Testing the textbook uncertainty estimate for a linear-plus-cubic potential on the line

(a) A particle on the line has H = −d²/dx² + V with V = |x|³/4 + |x|/4 (ħ²/2m = 1). E₀ is its lowest energy among odd states. The kinetic energy here is at least (9/4)/⟨x²⟩. Let C be the minimum over s > 0 of F = 9/(4s²) + V(s). Prove or refute the claim E₀ ≥ C.
(b) As in (a), with V = |x|³/2 + |x|/4.
(c) As in (a), with V = 4|x|³ + |x|/4.

Bounds, including those on C, are rounded outwards (lower ones down, upper ones up). Gaps and percentages come from the rounded numbers as printed.

(a) Writing ψ = xf(|x|) makes f a radial function in 3 dimensions, with ∇²f = f″ + 2f′/x and weight x². Below, x stands for |x|.

Jensen's inequality would settle it if V were convex in x², but x/4 is concave in it. Here F = s³/4 + s/4 + 9/(4s²), and
  s²(F − 109/50) = s⁵/4 + s³/4 − 109s²/50 + 9/4 = (s − 7/5)²(s³/4 + 7s²/10 + 43s/25 + 33/125) + (s − 329/250)² + 11/15625 ≥ 0
while F(4/3) = 16/27 + 1/3 + 81/64 = 3787/1728 < 2.1916. So C is at most that, and at least 109/50 = 2.18.

For real W(x), integrating ‖f′ + Wf‖² by parts gives H = A†A + U, with A = d/dx + W and U = V + div W − W², where div W = W′ + 2W/x (it is enough to treat f that vanish near x = 0). As A†A ≥ 0, E₀ ≥ inf U, and a number lies under U if the difference can be written with no negative term. With W = kx + b + a/x, U = x³/4 − k²x² + (1/4 − 2bk)x − 2ak − b² + 3k + (2b − 2ab)/x + (a − a²)/x², and inf U is largest near a = 0.0697, b = −0.171 and k = 0.886. For W = 7x/8 − 5/32 + 1/(16x),
  div W = 21/8 − 5/(16x) + 1/(16x²) and W² = 49x²/64 − 35x/128 + 137/1024 − 5/(256x) + 1/(256x²)
  U = x³/4 − 49x²/64 + 67x/128 + 2551/1024 − 75/(256x) + 15/(256x²)
  x²(U − 111/50) = x⁵/4 − 49x⁴/64 + 67x³/128 + 6943x²/25600 − 75x/256 + 15/256 = (x − 3/2)²[(1/4)x(x − 1/3)² + (5041/34560)(x − 30/71)² + 53x²/21600] + 157x⁴/57600 + 79x³/57600 ≥ 0
so E₀ ≥ 111/50 = 2.22. That exceeds C, so the claim is true here.

Upper bound. The mean energy of any trial state is at least E₀. The state f = e^(−a²x²/2) has ⟨xⁿ⁺²⟩/⟨xⁿ⟩ = (n + 3)/(2a²) and ⟨x⟩ = 2/(√π·a), and kinetic energy 3a²/2. So ⟨H⟩ = 3a²/2 + 1/(√π·a³) + 1/(2√π·a), which has a minimum near a = 0.915, and a = 9/10 gives E₀ ≤ 243/200 + 1000/(729√π) + 5/(9√π) < 2.3024.

So 2.2200 ≤ E₀ ≤ 2.3024, a gap of 3.6% of the height above the bottom of the well. Numerically (uncertified) E₀ ≈ 2.29663. On the same scale the lower bound misses it by 3.3%, and the upper by 0.25%. C ≈ 2.18339 lies below the numerical E₀ by 4.9% of that scale.

(b) Jensen's inequality would settle it if V were convex in x², but x/4 is concave in it. Here F = s³/2 + s/4 + 9/(4s²), and
  s²(F − 27/10) = s⁵/2 + s³/4 − 27s²/10 + 9/4 = (s − 6/5)²(s³/2 + 6s²/5 + 241s/100 + 13917/13250) + (81/265)(s − 233/150)² ≥ 0
while F(5/4) = 125/128 + 5/16 + 36/25 = 8733/3200 < 2.730. So C is at most that, and at least 27/10 = 2.7.

With W = kx + b + a/x, U = x³/2 − k²x² + (1/4 − 2bk)x − 2ak − b² + 3k + (2b − 2ab)/x + (a − a²)/x², and inf U is largest near a = 0.0790, b = −0.225 and k = 1.16. For W = 9x/8 − 3/16 + 1/(16x),
  div W = 27/8 − 3/(8x) + 1/(16x²) and W² = 81x²/64 − 27x/64 + 45/256 − 3/(128x) + 1/(256x²)
  U = x³/2 − 81x²/64 + 43x/64 + 819/256 − 45/(128x) + 15/(256x²)
  x²(U − 2395/864) = x⁵/2 − 81x⁴/64 + 43x³/64 + 2953x²/6912 − 45x/128 + 15/256 = (x − 1/3)²[(1/2)x(x − 4/3)² + (77/192)(x − 515/462)² + 965/33264] + x/1728 ≥ 0
so E₀ ≥ 2395/864 > 2.771. That exceeds C, so the claim is true here.

Upper bound. The state f = e^(−a²x²/2) has ⟨xⁿ⁺²⟩/⟨xⁿ⟩ = (n + 3)/(2a²) and ⟨x⟩ = 2/(√π·a), and kinetic energy 3a²/2. So ⟨H⟩ = 3a²/2 + 2/(√π·a³) + 1/(2√π·a), which has a minimum near a = 1.04, and a = 17/16 gives E₀ ≤ 867/512 + 8192/(4913√π) + 8/(17√π) < 2.900.

So 2.771 ≤ E₀ ≤ 2.900, a gap of 4.5% of the height above the bottom of the well. Numerically (uncertified) E₀ ≈ 2.8904. On the same scale the lower bound misses it by 4.1%, and the upper by 0.33%. C ≈ 2.7246 lies below the numerical E₀ by 5.7% of that scale.

(c) Jensen's inequality would settle it if V were convex in x², but x/4 is concave in it. Here F = 4s³ + s/4 + 9/(4s²), and
  s²(F − 57/10) = 4s⁵ + s³/4 − 57s²/10 + 9/4 = (s − 4/5)²(4s³ + 32s²/5 + 793s/100 + 223/250) + 2(s − 114/125)² + 977/62500 ≥ 0
while F(4/5) = 256/125 + 1/5 + 225/64 = 46109/8000 < 5.764. So C is at most that, and at least 57/10 = 5.7.

With W = kx + b + a/x, U = 4x³ − k²x² + (1/4 − 2bk)x − 2ak − b² + 3k + (2b − 2ab)/x + (a − a²)/x², and inf U is largest near a = 0.0931, b = −0.405 and k = 2.66. For W = 11x/4 − 1/2 + 1/(8x),
  div W = 33/4 − 1/x + 1/(8x²) and W² = 121x²/16 − 11x/4 + 15/16 − 1/(8x) + 1/(64x²)
  U = 4x³ − 121x²/16 + 3x + 117/16 − 7/(8x) + 7/(64x²)
  x²(U − 47/8) = 4x⁵ − 121x⁴/16 + 3x³ + 23x²/16 − 7x/8 + 7/64 = (x − 1/4)²[4x(x − 1)² + (39/16)(x − 43/52)² + 277/3328] + 5x²/256 + x/512 ≥ 0
so E₀ ≥ 47/8 = 5.875. That exceeds C, so the claim is true here.

Upper bound. The state f = e^(−a²x²/2) has ⟨xⁿ⁺²⟩/⟨xⁿ⟩ = (n + 3)/(2a²) and ⟨x⟩ = 2/(√π·a), and kinetic energy 3a²/2. So ⟨H⟩ = 3a²/2 + 16/(√π·a³) + 1/(2√π·a), which has a minimum near a = 1.56, and a = 19/12 gives E₀ ≤ 361/96 + 27648/(6859√π) + 6/(19√π) < 6.213.

So 5.875 ≤ E₀ ≤ 6.213, a gap of 5.5% of the height above the bottom of the well. Numerically (uncertified) E₀ ≈ 6.1907. On the same scale the lower bound misses it by 5.1%, and the upper by 0.36%. C ≈ 5.7564 lies below the numerical E₀ by 7.0% of that scale.